An electron in a hard sphere with a tetrahedral field and a magnetic field

In atomic units and without spin, H = ½(p + A)² + 20(x²z − y²z), with A = 2(−y, x, 0), in the continuum ball r < 1, with ψ = 0 at its wall. Enclose E, the lowest level with L_z ≡ 0 mod 2. Levels are counted within that sector.

Bounds are rounded outwards (lower ones and floors down, upper ones up). Gaps come from the printed numbers.

Split off U = 20(x²z − y²z) + 2(x² + y²), which is at least −7.7 in the ball. The rest, including 2L_z, separates, and local energies bound its first levels:
level | orbital (m) | at least | with U = −7.7
1 | 1s | 4.93 | −2.77
2 | 2p (0) | 10.09 | 2.39
3 | 3d (−2) | 12.60 | 4.90
4 | 3d (0) | 16.60 | 8.90
5 | 2s | 19.73 | 12.03

Try f = (1 − r)Y(0, 0), where Y(ℓ, m) are normalized spherical harmonics with Condon–Shortley signs.
  (x²z − y²z)Y(0, 0) = r³[(√210/105)Y(3, 2) + (√210/105)Y(3, −2)], and ⟨r³⟩ = 5/28.
  (x² + y²)Y(0, 0) = r²[(2/3)Y(0, 0) − (2√5/15)Y(2, 0)], and ⟨r²⟩ = 2/7.
With ⟨½p²⟩ = 5, E ≤ 5 + 8/21 ≤ 5.39, and the variance is 6.223. Temple's bound E ≥ ⟨H⟩ − variance/(ρ − ⟨H⟩) needs a floor ρ under level 2 but above ⟨H⟩, and 2.39 is too low.

To raise it, replace U by sU − 7.7(1 − s), so that every level rises with s. A floor ρ for one level then stays valid at larger s. There, each negative root of (H − ρ)v = μ(H − ρ)²v in a basis gives a floor ρ + 1/μ for one of the levels below (Lehmann). With 511 polynomials, and each s chosen beforehand from their Ritz values:
s | floor used | new floors, from level 1 | seconds, given the matrices
0.35 | 12.03 for level 5 | 0.05, 5.17, 7.86, 11.74 | 0.09
0.75 | 11.74 for level 4 | 3.26, 8.31, 11.24 | 0.08
1 | 11.24 for level 3 | 5.26, 10.25 | 0.08
With ρ = 10.25 as the floor for level 2, the single function f gives about 5.381 − 6.223/4.869, so E ≥ 4.1.

Lehmann's lower bound is Temple's for the best mixture. Here it and Ritz's upper bound use polynomials in r, x, y and z that vanish at the wall, and Δ ≈ 4.99 is the distance to level 2.
degree | functions | Lehmann from 10.25 | Ritz | gap/Δ | seconds, given the matrices
1 | 1 | 4.1 | 5.4 | 0.26 | 0.005
2 | 3 | 4.1 | 5.4 | 0.26 | 0.004
3 | 8 | 5.12 | 5.31 | 0.038 | 0.004
4 | 16 | 5.195 | 5.268 | 0.015 | 0.004
5 | 29 | 5.2587 | 5.2624 | 7.4e-4 | 0.004
7 | 72 | 5.26176 | 5.26213 | 7.4e-5 | 0.008
9 | 145 | 5.2621049 | 5.2621069 | 4.0e-7 | 0.02
The first floor, 2.39, is below E itself.

The best function has ⟨x²z − y²z⟩ ≈ −0.00427 (f has 0) and ⟨x² + y²⟩ ≈ 0.183 (f has 0.190), and its largest weights are 0.9974 on Y(0, 0), 0.0016 on Y(3, −2), 7.1e-4 on Y(3, 2), 2.8e-4 on Y(2, 0) and 2.4e-6 on Y(4, −4) (uncertified).

Scaling the applied fields:
factor | steps in s | level 2's floor before | after | lower | upper
0.1 | 1 | 9.32 | 10.09 | 4.9381 | 4.9382
0.3 | 1 | 7.78 | 10.11 | 4.9648 | 4.9649
0.7 | 2 | 4.70 | 10.18 | 5.0968 | 5.0969
1 | 3 | 2.39 | 10.25 | 5.2621 | 5.2622
1.3 | 6 | 0.08 | 10.31 | 5.4801 | 5.4802